Ground-state bootstrap of four capacitively coupled Josephson junctions

Superconducting islands 1, 2, 3 and 4 and the ground, 0, are joined by the junctions 1–0, 1–2, 1–4 (area 2) and 3–0 (area 0.5). A junction of the default area, 1, has capacitance C and Josephson energy 0.5, in units of e²/2C. A further capacitance 2C joins each of 1–2, 2–3 and 3–4. H = 4nᵀc⁻¹n + V, where c is the capacitance matrix in units of C, nⱼ = −i ∂/∂φⱼ counts Cooper pairs, with no cut-off, and
  V = −0.5 cos φ₁ − 0.25 cos φ₃ − cos(φ₁ − φ₄) − 0.5 cos(φ₁ − φ₂).
Bound the ground energy E₀ on both sides.

Bounds, including derived ones, are rounded outwards (lower ones down, upper ones up). Gaps and growth factors come from the printed numbers.

Here c = [6, −3, 0, −2; −3, 5, −2, 0; 0, −2, 4.5, −2; −2, 0, −2, 4], so the charging energy is (108n₁² + 200n₁n₂ + 176n₁n₃ + 196n₁n₄ + 132n₂² + 208n₂n₃ + 204n₂n₄ + 128n₃² + 216n₃n₄ + 141n₄²)/38. The ground state is invariant under (φ₁, φ₂, φ₃, φ₄) → (−φ₁, −φ₂, −φ₃, −φ₄). For an angle θ, write i[H, θ] = 2κm with [θ, m] = i, and V′ = i[m, V]. The stationarity of m sin tθ is the recursion 2κt⟨m cos tθ m⟩ = ⟨V′ sin tθ⟩ − ½κt³⟨cos tθ⟩. For instance, at t = 1:
  θ = φ₁: κ = 54/19, m = (54n₁ + 50n₂ + 44n₃ + 49n₄)/54, V′ = (27 sin φ₁ + 11 sin φ₃ + 5 sin(φ₁ − φ₄) + 2 sin(φ₁ − φ₂))/54
    ⟨m cos θ m⟩ = (513 − 2916⟨cos φ₁⟩ + 38⟨cos φ₂⟩ + 95⟨cos φ₄⟩ − 513⟨cos 2φ₁⟩ − 209⟨cos(φ₁ + φ₃)⟩ + 209⟨cos(φ₁ − φ₃)⟩ − 95⟨cos(2φ₁ − φ₄)⟩ − 38⟨cos(2φ₁ − φ₂)⟩)/11664
  θ = φ₁ − φ₄: κ = 53/38, m = (10n₁ − 2n₂ − 20n₃ − 43n₄)/53, V′ = (5 sin φ₁ − 5 sin φ₃ + 53 sin(φ₁ − φ₄) + 6 sin(φ₁ − φ₂))/53
    ⟨m cos θ m⟩ = (2014 + 190⟨cos φ₄⟩ − 2809⟨cos(φ₁ − φ₄)⟩ + 228⟨cos(φ₂ − φ₄)⟩ − 190⟨cos(2φ₁ − φ₄)⟩ + 190⟨cos(φ₁ + φ₃ − φ₄)⟩ − 190⟨cos(φ₁ − φ₃ − φ₄)⟩ − 2014⟨cos(2φ₁ − 2φ₄)⟩ − 228⟨cos(2φ₁ − φ₂ − φ₄)⟩)/11236

For a real periodic F, H is the local energy ε = (H exp F)/exp F plus a positive form in the operators ∂ⱼ − ∂ⱼF. Take
  F = 0.16 cos φ₁ + 0.07 cos φ₃ + 0.42 cos(φ₁ − φ₄) + 0.31 cos(φ₁ − φ₂)
  ∂₁F = −0.16 sin φ₁ − 0.42 sin(φ₁ − φ₄) − 0.31 sin(φ₁ − φ₂)
  ∂₂F = 0.31 sin(φ₁ − φ₂)
  ∂₃F = −0.07 sin φ₃
  ∂₄F = 0.42 sin(φ₁ − φ₄)
  ε = (−41463 − 8600 cos φ₁ − 1984 cos φ₂ − 2700 cos φ₃ − 3360 cos φ₄ + 6912 cos 2φ₁ + 4928 cos(φ₁ + φ₃) − 78700 cos(φ₁ − φ₄) − 4928 cos(φ₁ − φ₃) − 33000 cos(φ₁ − φ₂) − 7812 cos(φ₂ − φ₄) + 1568 cos 2φ₃ + 3360 cos(2φ₁ − φ₄) + 1984 cos(2φ₁ − φ₂) − 2940 cos(φ₁ + φ₃ − φ₄) + 2940 cos(φ₁ − φ₃ − φ₄) − 1736 cos(φ₁ − φ₂ + φ₃) + 1736 cos(φ₁ − φ₂ − φ₃) + 23373 cos(2φ₁ − 2φ₄) + 7812 cos(2φ₁ − φ₂ − φ₄) + 9610 cos(2φ₁ − 2φ₂))/190000
A sum of squares proves ε ≥ −0.79, so E₀ ≥ −0.79.

At level L, an operator O combines products of up to L of V's exponentials, and of up to L − 1 with one nⱼ. Every state has ⟨O†O⟩ ≥ 0, and the ground state is stationary and has ⟨O†[H, O]⟩ ≥ 0 too. The least and greatest ⟨H⟩ that they allow bound E₀, by exactly checked semidefinite duals. The gap is from the lower bound to the best trial energy, relative to the energy gained from V, −E₀ ≈ 0.467.

L | operators | lower, from ⟨O†O⟩ alone | lower | upper | gap | seconds
1 | 13 | −0.690 | −0.558 | none | 0.20 | 0.1
2 | 77 | −0.481 | −0.46758 | 6.475 | 0.0018 | 30

Trial states give E₀ ≤ −0.058 (a product state) and E₀ ≤ −0.46674 (all |nⱼ| ≤ 6). With constraints left out at level 2:

restriction | lower | distance from the best trial energy grows by
no product of two exponentials | −0.487 | ×24
no new operator uses φ₁ − φ₂ | −0.486 | ×23
no new operator uses φ₃ | −0.4703 | ×4.2

The constraints bound other means too. The last two columns are uncertified.

mean of | certified at level 2, with ⟨H⟩ ≤ the trial energy | an optimum of ⟨O†O⟩ ≥ 0 at level 1 | product state
cos φ₁ | [0.1703, 0.1795] | 0.32 | 0.19
cos(φ₁ − φ₂) | [0.396, 0.431] | 0.52 | 0.0053
cos(φ₁ − φ₄) | [0.518, 0.545] | 0.60 | 0.0100
cos φ₃ | [0.0763, 0.0833] | 0.23 | 0.074

O = 0.2 sin(φ₁ − φ₄) − sin(φ₁ − φ₂) has zero mean, ⟨O[H, O]⟩ ≤ 0.57 and ⟨O²⟩ ≥ 0.47, so E₁ − E₀ ≤ 1.213 (diagonalization gives 1.065). Second-order perturbation theory gives −0.5305, which is provably too low.